Kambe's coupling scheme for a Heisenberg magnet on a graph of six sites and eleven bonds

Site i has spin sᵢ and spin vector Sᵢ (ħ = 1). Find the lowest eigenvalue E₀, and the fields h at which the magnetization jumps when −hΣᵢ Sᵢᶻ is added, for
  (a) H = 2S₁·S₂ + 2S₁·S₃ + S₁·S₅ + S₁·S₆ + S₂·S₅ + S₂·S₆ + S₃·S₅ + S₃·S₆ + S₄·S₅ + S₄·S₆ + 2S₅·S₆, with all spins 1/2
  (b) H = S₁·S₂ + S₁·S₃ + S₁·S₅ + S₁·S₆ + S₂·S₅ + S₂·S₆ + S₃·S₅ + S₃·S₆ + S₄·S₅ + S₄·S₆ + 3S₅·S₆, with spin 1/2 on sites 1, 2, 3 and 4; 3/2 on sites 5 and 6
  (c) H = 3S₁·S₂ + 3S₁·S₃ + S₁·S₅ + S₁·S₆ + S₂·S₅ + S₂·S₆ + S₃·S₅ + S₃·S₆ + S₄·S₅ + S₄·S₆ + 6S₅·S₆, with all spins 1
  (d) H = 3S₁·S₂ + 3S₁·S₃ + 2S₁·S₅ + 2S₁·S₆ + 2S₂·S₅ + 2S₂·S₆ + 2S₃·S₅ + 2S₃·S₆ + 2S₄·S₅ + 2S₄·S₆ + 4S₅·S₆, with all spins 1

(a) Let A = S₂ + S₃, B = S₁ + A, C = B + S₄, D = S₅ + S₆, S = C + D. Then
  H = 2S₁·A + 2S₅·S₆ + C·D = −A² + B² − (1/2)C² + (1/2)D² + (1/2)S² − 9/4.
These squares commute, a group of spin p has the square p(p + 1), and only the triangle rule ties their spins. For each spin of each group, keep the least sum of the terms within it, with the spins of its two parts that reach it:
  For A, spin 0 gives 0; 1 gives −2
  For B, spin 1/2 from (1/2, 1) gives −2 + 3/4 = −5/4; 3/2 from (1/2, 1) gives −2 + 15/4 = 7/4
  For C, spin 0 from (1/2, 1/2) gives −5/4; 1 from (1/2, 1/2) gives −5/4 − 1 = −9/4; 2 from (3/2, 1/2) gives 7/4 − 3 = −5/4
  For D, spin 0 gives 0; 1 gives 1
  For S, spin 0 from (0, 0) gives −5/4; 1 from (1, 0) gives −9/4 + 1 = −5/4; 2 from (1, 1) gives −9/4 + 1 + 3 = 7/4; 3 from (2, 1) gives −5/4 + 1 + 6 = 23/4

So E₀ = −5/4 − 9/4 = −7/2, at total spin 0 or 1. Minimizing each square separately would give −13/2, 86% too low. The slopes of the lower convex hull of the last line are the fields: the magnetization jumps to 2 at h = 3 and to 3 at h = 4.

(b) With the same groups,
  H = S₁·A + 3S₅·S₆ + C·D = −(1/2)A² + (1/2)B² − (1/2)C² + D² + (1/2)S² − 93/8.
The least partial sums are
  For A, spin 0 gives 0; 1 gives −1
  For B, spin 1/2 from (1/2, 1) gives −1 + 3/8 = −5/8; 3/2 from (1/2, 1) gives −1 + 15/8 = 7/8
  For C, spin 0 from (1/2, 1/2) gives −5/8; 1 from (1/2, 1/2) gives −5/8 − 1 = −13/8; 2 from (3/2, 1/2) gives 7/8 − 3 = −17/8
  For D, spin 0 gives 0; 1 gives 2; 2 gives 6; 3 gives 12
  For S, spin 0 from (0, 0) gives −5/8; 1 from (1, 0) gives −13/8 + 1 = −5/8; 2 from (2, 0) gives −17/8 + 3 = 7/8; 3 from (2, 1) gives −17/8 + 2 + 6 = 47/8; 4 from (2, 2) gives −17/8 + 6 + 10 = 111/8; 5 from (2, 3) gives −17/8 + 12 + 15 = 199/8

So E₀ = −5/8 − 93/8 = −49/4, at total spin 0 or 1. Minimizing each square separately would give −61/4, 24% too low. The magnetization jumps to 2 at h = 3/2, to 3 at h = 5, to 4 at h = 8 and to 5 at h = 11.

(c) With the same groups,
  H = 3S₁·A + 6S₅·S₆ + C·D = −(3/2)A² + (3/2)B² − (1/2)C² + (5/2)D² + (1/2)S² − 15.
The least partial sums are
  For A, spin 0 gives 0; 1 gives −3; 2 gives −9
  For B, spin 0 from (1, 1) gives −3; 1 from (1, 2) gives −9 + 3 = −6; 2 from (1, 2) gives −9 + 9 = 0; 3 from (1, 2) gives −9 + 18 = 9
  For C, spin 0 from (1, 1) gives −6; 1 from (1, 1) gives −6 − 1 = −7; 2 from (1, 1) gives −6 − 3 = −9; 3 from (2, 1) gives −6; 4 from (3, 1) gives 9 − 10 = −1
  For D, spin 0 gives 0; 1 gives 5; 2 gives 15
  For S, spin 0 from (0, 0) gives −6; 1 from (1, 0) gives −7 + 1 = −6; 2 from (2, 0) gives −9 + 3 = −6; 3 from (3, 0) gives −6 + 6 = 0; 4 from (3, 1) gives −6 + 5 + 10 = 9; 5 from (4, 1) gives −1 + 5 + 15 = 19; 6 from (4, 2) gives −1 + 15 + 21 = 35

So E₀ = −6 − 15 = −21, at total spin 0, 1 or 2. Minimizing each square separately would give −34, 62% too low. The magnetization jumps to 3 at h = 6, to 4 at h = 9, to 5 at h = 10 and to 6 at h = 16.

(d) With the same groups,
  H = 3S₁·A + 4S₅·S₆ + 2C·D = −(3/2)A² + (3/2)B² − C² + D² + S² − 11.
The least partial sums are
  For A, spin 0 gives 0; 1 gives −3; 2 gives −9
  For B, spin 0 from (1, 1) gives −3; 1 from (1, 2) gives −9 + 3 = −6; 2 from (1, 2) gives −9 + 9 = 0; 3 from (1, 2) gives −9 + 18 = 9
  For C, spin 0 from (1, 1) gives −6; 1 from (1, 1) gives −6 − 2 = −8; 2 from (1, 1) gives −6 − 6 = −12; 3 from (2, 1) gives −12; 4 from (3, 1) gives 9 − 20 = −11
  For D, spin 0 gives 0; 1 gives 2; 2 gives 6
  For S, spin 0 from (0, 0) gives −6; 1 from (2, 1) gives −12 + 2 + 2 = −8; 2 from (2, 0) gives −12 + 6 = −6; 3 from (3, 0) gives −12 + 12 = 0; 4 from (4, 0) gives −11 + 20 = 9; 5 from (4, 1) gives −11 + 2 + 30 = 21; 6 from (4, 2) gives −11 + 6 + 42 = 37

So E₀ = −8 − 11 = −19, at total spin 1. Minimizing each square separately would give −40, 111% too low. The magnetization jumps to 2 at h = 2, to 3 at h = 6, to 4 at h = 9, to 5 at h = 12 and to 6 at h = 16.